Three lower bounds compared for a cosh-type well on the line

(a) A particle on the line has H = −d²/dx² + V with V = (1/2) cosh²x − 6 sech²x (ħ²/2m = 1). E₀ is its lowest energy. Bound E₀ by a solvable potential, by a factorization and by Temple's inequality.
(b) As in (a), with V = 4 cosh²x − 6 sech²x.

Bounds are rounded outwards (lower ones down, upper ones up), and energy variances are rounded up. Gaps, percentages and ratios of misses come from the rounded numbers as printed.

(a) The ground state has no node, so work among even states. Put y = sech²x ∈ (0, 1], so that y′ = −2y tanh x, tanh²x = 1 − y and V = 1/(2y) − 6y.

The Pöschl–Teller potential V₀ = −247y/36 has levels eₙ = −(13/6 − 2n)² for n < 13/12, and a continuum from 0. Since
  y(V − V₀ − 251/192) = 1/2 − 251y/192 + 31y²/36 = (31/36)(y − 3/4)² + (1/64)(1 − y) ≥ 0
min–max gives E₀ ≥ −169/36 + 251/192 = −1951/576.

For real W(x), integrating ‖ψ′ + Wψ‖² by parts gives H = A†A + U, with A = d/dx + W and U = V + W′ − W². As A†A ≥ 0, E₀ ≥ inf U, and a number lies under U if the difference can be written with no negative term. With W = (a + by) tanh x, U = 1/(2y) − a² + (a² − 2ab + a − 2b − 6)y + (2ab − b² + 3b)y² + b²y³, and inf U is largest near a = 2.35 and b = −0.187. For W = (19/8 − 7y/32) tanh x,
  W′ = 45y/16 − 21y²/32 and W² = 361/64 − 855y/128 + 1113y²/1024 − 49y³/1024
  U = 1/(2y) − 361/64 + 447y/128 − 1785y²/1024 + 49y³/1024
  y(U + 107/32) = 1/2 − 147y/64 + 447y²/128 − 1785y³/1024 + 49y⁴/1024 = (1 − y)[(13225/8192)(y − 64/115)² + y²(663/8192 − 49y/1024)] ≥ 0
so E₀ ≥ −107/32 > −3.344.

Let E₁ be the next level in this sector. The Pöschl–Teller potential V₀ = −12y has levels eₙ = −(3 − 2n)² for n < 3/2, and a continuum from 0. Since
  y(V − V₀ − 17/5) = 1/2 − 17y/5 + 6y² = 6(y − 17/60)² + 11/600 ≥ 0
min–max gives E₁ ≥ −1 + 17/5 = 12/5. If E₁ ≥ ρ, then (H − E₀)(H − ρ) ≥ 0, so a state of mean energy η < ρ and variance σ² gives Temple's bounds η − σ²/(ρ − η) ≤ E₀ ≤ η.

For ψ = φ = (sech x)^(5/2), (H + 25/4)ψ = (1/(2y) + 11y/4)φ. Averaging over the normalized φ², ⟨yⁿ⁺¹⟩/⟨yⁿ⟩ = (2n + 5)/(2(n + 3)), so ⟨1/y²⟩ = 8/3, ⟨1/y⟩ = 4/3, ⟨y⟩ = 5/6 and ⟨y²⟩ = 35/48. Then
  (ψ, (H + 25/4)ψ) = ⟨1/(2y) + 11y/4⟩ = 2/3 + 55/24 = 71/24
  ‖(H + 25/4)ψ‖² = ⟨1/(4y²) + 11/4 + 121y²/16⟩ = 2/3 + 11/4 + 4235/768 = 6859/768
so η = −25/4 + 71/24 = −79/24 and σ² = 6859/768 − (71/24)² = 413/2304. Thus E₀ ≥ −79/24 − (413/2304)/(12/5 + 79/24) > −3.324.

So −3.324 ≤ E₀ ≤ −3.291, a gap of 1.5% of the zero-point energy (2.20). Numerically (uncertified) E₀ ≈ −3.3019. On the same scale the lower bounds −3.388, −3.344 and −3.324 miss it by 3.9%, 1.9% and 1.0%, and the upper by 0.50%. Here Temple's inequality comes 0.0421/0.0221 ≈ 1.9 times closer than the factorization.

(b) Put y = sech²x ∈ (0, 1], so that y′ = −2y tanh x, tanh²x = 1 − y and V = 4/y − 6y.

The Pöschl–Teller potential V₀ = −12y has levels eₙ = −(3 − 2n)² for n < 3/2, and a continuum from 0. Since
  y(V − V₀ − 489/50) = 4 − 489y/50 + 6y² = 6(y − 163/200)² + 293/20000 ≥ 0
min–max gives E₀ ≥ −9 + 489/50 = 39/50.

With W = (a + by) tanh x, U = 4/y − a² + (a² − 2ab + a − 2b − 6)y + (2ab − b² + 3b)y² + b²y³, and inf U is largest near a = 3.88 and b = −0.892. For W = (31/8 − 9y/10) tanh x,
  W′ = 227y/40 − 27y²/10 and W² = 961/64 − 7037y/320 + 1557y²/200 − 81y³/100
  U = 4/y − 961/64 + 6933y/320 − 2097y²/200 + 81y³/100
  y(U − 39/40) = 4 − 5117y/320 + 6933y²/320 − 2097y³/200 + 81y⁴/100 = (1 − y)[(y − 2/3)²(1719/200 − 81y/100) + (9/50 − 273y/1600)] ≥ 0
so E₀ ≥ 39/40 = 0.975.

The Pöschl–Teller potential V₀ = −20y has levels eₙ = −(4 − 2n)² for n < 2, and a continuum from 0. Since
  y(V − V₀ − 119/8) = 4 − 119y/8 + 14y² = 14(y − 17/32)² + 25/512 ≥ 0
min–max gives E₁ ≥ −4 + 119/8 = 87/8.

For ψ = (1 − y/3)φ with φ = sech⁴x, (H − 1)ψ = (4/y − 55/3 + 79y/3 − 12y²)φ. Averaging over the normalized φ², ⟨yⁿ⁺¹⟩/⟨yⁿ⟩ = 2(n + 4)/(2n + 9), so ⟨1/y²⟩ = 35/24, ⟨1/y⟩ = 7/6, ⟨y⟩ = 8/9, ⟨y²⟩ = 80/99, ⟨y³⟩ = 320/429 and ⟨y⁴⟩ = 896/1287. Then
  ‖ψ‖² = ⟨1 − 2y/3 + y²/9⟩ = 1 − 16/27 + 80/891 = 443/891
  (ψ, (H − 1)ψ) = ⟨4/y − 59/3 + 292y/9 − 187y²/9 + 4y³⟩ = 14/3 − 59/3 + 2336/81 − 1360/81 + 1280/429 = 383/11583
  ‖(H − 1)ψ‖² = ⟨16/y² − 440/(3y) + 4921/9 − 9554y/9 + 10201y²/9 − 632y³ + 144y⁴⟩ = 70/3 − 1540/9 + 4921/9 − 76432/81 + 816080/891 − 202240/429 + 14336/143 = 49/351
so η = 1 + (383/11583)/(443/891) = 6142/5759 and σ² = (49/351)/(443/891) − (383/5759)² < 0.277. Thus E₀ ≥ 6142/5759 − 0.277/(87/8 − 6142/5759) > 1.0382.

So 1.0382 ≤ E₀ ≤ 1.0666, a gap of 0.93% of the zero-point energy (3.06). Numerically (uncertified) E₀ ≈ 1.05827. On the same scale the lower bounds 0.7800, 0.9750 and 1.0382 miss it by 9.1%, 2.7% and 0.66%, and the upper by 0.27%. Here Temple's inequality comes 0.08327/0.02007 ≈ 4.1 times closer than the factorization.